²⁴Na in the p1/2–s1/2–d5/2 shell model with a Gaussian force, spin 0

²⁴Na is modelled as five protons and seven neutrons outside an inert ¹²C core, in the finite basis of the orbits 0p1/2, 1s1/2 and 0d5/2 at ε = 0, 3.1 and 3.9 MeV. They interact only through the force v exp(−r₁₂²/b²), for oscillator orbitals of length b, with v = −36, −24, 0 and 0 MeV in triplet-even, singlet-even, triplet-odd and singlet-odd states. Bound E, the lowest of the 175 levels with spin I = 0 and either parity.

After allowing for any numerical error, bounds are rounded outwards (lower ones down, upper ones up). Gaps come from the printed numbers.

Diagonal elements of the interaction V, in MeV:
p1/2–p1/2, J = 0, 1: −1.37, −3.08
p1/2–s1/2, J = 0, 1: −3.46, −2.31 (T = 0) and 0, −0.77 (T = 1)
p1/2–d5/2, J = 2, 3: −3.03, −2.57 (T = 0) and −0.07, −1.20 (T = 1)
s1/2–s1/2, J = 0, 1: −1.95, −2.93
s1/2–d5/2, J = 2, 3: −1.11, −2.78 (T = 0) and −1.11, 0 (T = 1)
d5/2–d5/2, J = 0…5: −1.98, −1.74, −0.71, −1.44, −0.38, −2.82
Between J = 0 pairs in p1/2, s1/2, d5/2, V ≈ [−1.37, −0.31, −1.28; −0.31, −1.95, −0.64; −1.28, −0.64, −1.98].

Average over all determinants of protons (p1/2)² (s1/2)² (d5/2)¹, neutrons (p1/2)² (s1/2)² (d5/2)³. Pair counts times means of the unrounded V, isospin 0 then 1, are 3·(−3.0792) + 3·(−1.3685) for p1/2–p1/2, 4·(−2.5981) + 12·(−0.5774) for p1/2–s1/2, 4·(−2.7585) + 12·(−0.7270) for p1/2–d5/2, 3·(−2.9295) + 3·(−1.9530) for s1/2–s1/2, 4·(−2.0849) + 12·(−0.4633) for s1/2–d5/2 and 1.75·(−2.2068) + 4.25·(−0.5953) for d5/2–d5/2. With Σε = 28, this centroid, taken without regard to spin, is −57.36.

H is the sum over 66 pairs of V + (ε₁ + ε₂)/11, whose lowest eigenvalues, with their (J, T), are at least −3.703 (1⁺, 0), −3.183 (0⁻, 0), −2.908 (0⁺, 1), −2.674 (2⁻, 0), −2.666 (3⁺, 0) and −2.384 (1⁺, 0). So E ≥ 66·(−3.703) ≥ −244.40. By Yang's bound one pair state holds at most 12·10/(2·20) = 3 pairs, so filling the multiplets gives E ≥ 9·(−3.703) + 3·(−3.183) + 9·(−2.908) + 15·(−2.674) + 21·(−2.666) + 9·(−2.384) ≥ −186.60.

Minimizing ⟨H⟩ over two-body density matrices that obey necessary conditions gives a lower bound. Coupled to good angular momentum, the matrix has 30 entries, with ⟨I²⟩ = 0 and ⟨T²⟩ ≥ 2. D, Q and G require ⟨O†O⟩ ≥ 0 for O = aa, a†a† and a†a, and T1 and T2 require ⟨O†O + OO†⟩ ≥ 0 for a†a†a† and a†a†a, in blocks labelled by the rank, parity and isospin of O. Where a row's optimum clearly violates a block not yet imposed, one is named. The last row gives up isospin averaging, to fix exactly Z = 5 valence protons.
conditions | blocks, largest size | E ≥ | gap | violated eigenvalue | time
D | 16, 3 | −176.65 | 3020% | G(1⁺, 0): −10 | 20 ms
DQ | 32, 3 | −99.79 | 1069% | G(1⁺, 0): −3.0 | 30 ms
DG | 36, 3 | −67.82 | 257% | Q(1⁺, 0): −0.11 | 50 ms
DQG | 52, 3 | −67.30 | 244% | T2(3/2⁺, 1/2): −0.23 | 60 ms
+T1 | 75, 8 | −65.17 | 190% | T2(3/2⁺, 1/2): −0.090 | 80 ms
+T2 | 102, 24 | −63.17 | 139% | – | 0.2 s
+sharp Z | 110, 48 | −62.94 | 134% | – | 1 s
From above, diagonalization in the better parity sector (1,880 states, 2 s) gives −57.68. So −62.94 ≤ E ≤ −57.68 MeV, with the lower bound from the +sharp Z row, whose own certificate isn't printed. Gaps to that upper bound are shares of 3.94 MeV, the depth of V's lowest eigenvalue.

In the trial state, the DQG certificate's squares make up its gap of 9.62 MeV (G 72%, Q 20%, D 8%). Of its 20 G blocks, these matter most. Listed, from unrounded values, are the lowest eigenvalue at the DQ optimum, the MeV lost if the block is dropped, its squares' value in the trial state, and the main transitions in its leading square (where that is well determined).
block | eigenvalue | loss | value | transitions
(1⁺, 1) | −1.10 | 2.0 | 3.37 | 35% p1/2→p1/2, 33% s1/2→s1/2, 32% d5/2→d5/2
(3⁺, 0) | −1.74 | 1.6 | 1.33 | 47% d5/2→d5/2, 41% d5/2→s1/2, 12% s1/2→d5/2
(3⁺, 1) | −0.27 | 0.43 | 1.64 | 42% d5/2→s1/2, 38% d5/2→d5/2, 20% s1/2→d5/2
(1⁺, 0) | −3.00 | 0.41 | 0.09 | –
(3⁻, 0) | −1.16 | 0.35 | 0.12 | 93% d5/2→p1/2, 7% p1/2→d5/2
(0⁻, 1) | −0.43 | 0.053 | 0.21 | 93% s1/2→p1/2, 7% p1/2→s1/2
(2⁻, 1) | −0.18 | 0.011 | 0.10 | 97% d5/2→p1/2
(1⁻, 0) | −1.99 | 0.0056 | 0.03 | 94% s1/2→p1/2, 6% p1/2→s1/2

The orbits' occupations (uncertified), and the number of pairs in the fullest J = 0 isotriplet:
optimum | p1/2 | s1/2 | d5/2 | pairs
DQ | 3.10 | 2.00 | 6.90 | 18.96
DQG | 3.89 | 2.61 | 5.50 | 3.38
+T1 | 3.85 | 3.52 | 4.63 | 3.37
+T2 | 3.94 | 3.40 | 4.66 | 3.00
diagonalization | 3.96 | 2.20 | 5.85 | 2.99

With ⟨H⟩ ≤ −57.68 added, the last rung proves that the lowest state has, on average, 2.85 to 4.00 nucleons in p1/2, 0.32 to 4.00 in s1/2 and 3.99 to 7.86 in d5/2.